Temple's bound with a proved gap for a C₇H₅ cation with two triangles in the Hubbard model

The neutral parent is C₇H₅, with the SMILES [CH2]C1=CC1=C1C=C1. Its seven carbons, numbered in that order, have one π orbital each, and the eight bonds are 1–2–…–7, 2–4 and 5–7. The Hamiltonian is H = −t Σ hᵢⱼ + U Σ nᵢ↑nᵢ↓, where hᵢⱼ = Σσ (c†ᵢσ cⱼσ + h.c.) hops along a bond. Here t = 1 and U = 1, so energies are in units of t.

With six π electrons and total spin 0, this finite lattice model has 490 multiplets, with energies E₀ ≤ E₁ ≤ …. We bound E₀ from both sides, using only products of the Hamiltonian with vectors.

Bounds are rounded outwards: lower ones (including Temple's ρ) down, and upper ones (the mean energies) up. Differences and percentages come from the printed numbers.

Temple's inequality says that a state with mean energy m and variance σ² gives E₀ ≥ m − σ²/(ρ − m), provided that m < ρ ≤ E₁. It follows from ⟨(H − E₀)(H − ρ)⟩ ≥ 0. A Ritz value for E₁ is an upper bound, so it can't serve as ρ. But the repulsion is positive, so no level Eⱼ falls as U grows, and at U = 0 all are known. The Hückel levels are −2.476, −1.841, −0.354, 0.502, 1, 1.382 and 1.786. Listing their occupations from the lowest up, the free singlets begin:

level | occupations | energy
E₀ | 222 | −9.342
E₁ | 2211 | −8.486
E₂ | 22101 | −7.988
E₃ | 2202 | −7.630
E₄ | 221001 | −7.606
E₅ | 2210001 | −7.202

The free E₁ gives ρ = −8.486, but at U = 1 the best trial state has m = −8.082882, which is above it. So start from E₃ ≥ −7.630 and raise U in steps, with the start and the steps planned from the numerical low spectrum up to the final U. Eⱼ ≥ x means that at most j levels lie below x, so finding i of them in a window under x leaves at most j − i below the window, there and at all larger U. Residuals verify each value to 10⁻⁴ (<0.01 s in all, without the planning).

U | known | eigenvalues found below that | conclusion
0.3 | E₃ ≥ −7.630 | −7.6497 | E₂ ≥ −7.650
0.65 | E₂ ≥ −7.650 | −7.7066 | E₁ ≥ −7.707

So ρ = −7.707 is valid at U = 1, whereas such a chain from E₂ is estimated to end near −7.99. The trial states are Lanczos vectors grown from the free ground singlet, which has Σ⟨nᵢ↑nᵢ↓⟩ = 0.487 + 0.198 + 0.126 + 0.201 + 0.137 + 2×0.117 = 1.383, and so m ≈ −9.342 + 1×1.383. The tridiagonal matrix begins with −7.96, −2.30, −2.32, 0.96, 0.89 on its diagonal and 0.76, 2.14, 3.39, 4.22 beside it. Lehmann's bound is Temple's for the vector of the same Krylov space that makes it highest. Widths are shares of the 0.125 that m gains in all.

Lanczos steps | m ≥ E₀ | σ² | ρ − m | Temple | width | Lehmann | width
0 | −7.958 | 0.572 | 0.251 | −10.24 | 1826% | −10.24 | 1826%
1 | −8.058 | 0.0780 | 0.351 | −8.29 | 186% | −8.26 | 162%
2 | −8.07378 | 0.03604 | 0.36678 | −8.173 | 79% | −8.137 | 51%
3 | −8.07912 | 0.0141 | 0.37212 | −8.118 | 31% | −8.102 | 18%
4 | −8.0813 | 0.00507 | 0.3743 | −8.095 | 11% | −8.0895 | 6.6%
6 | −8.0824 | 0.00107 | 0.3754 | −8.0853 | 2.3% | −8.0839 | 1.2%
8 | −8.08276 | 0.000496 | 0.37576 | −8.0841 | 1.1% | −8.08320 | 0.35%
10 | −8.082870 | 0.000064 | 0.375870 | −8.08305 | 0.14% | −8.082959 | 0.071%
12 | −8.082882 | 0.0000066 | 0.375882 | −8.082900 | 0.014% | −8.082894 | 0.0096%

Taking E₀ ≈ −8.082882, after one step the upper bound is off by 0.025 and Temple's by 0.21. The inequality allows the admixed states to sit at ρ, 0.376 above E₀, while their typical excitation energy σ²/(m − E₀) is 0.0780/0.025 ≈ 3.1. The numerical E₁ ≈ −7.331 in place of ρ would narrow Temple's last bracket by a factor of 2.00. Temple's last bound is −8.082900, and Lehmann's best gives −8.082894 ≤ E₀ ≤ −8.082882. This singlet is nondegenerate, with the next at least 0.375882 higher.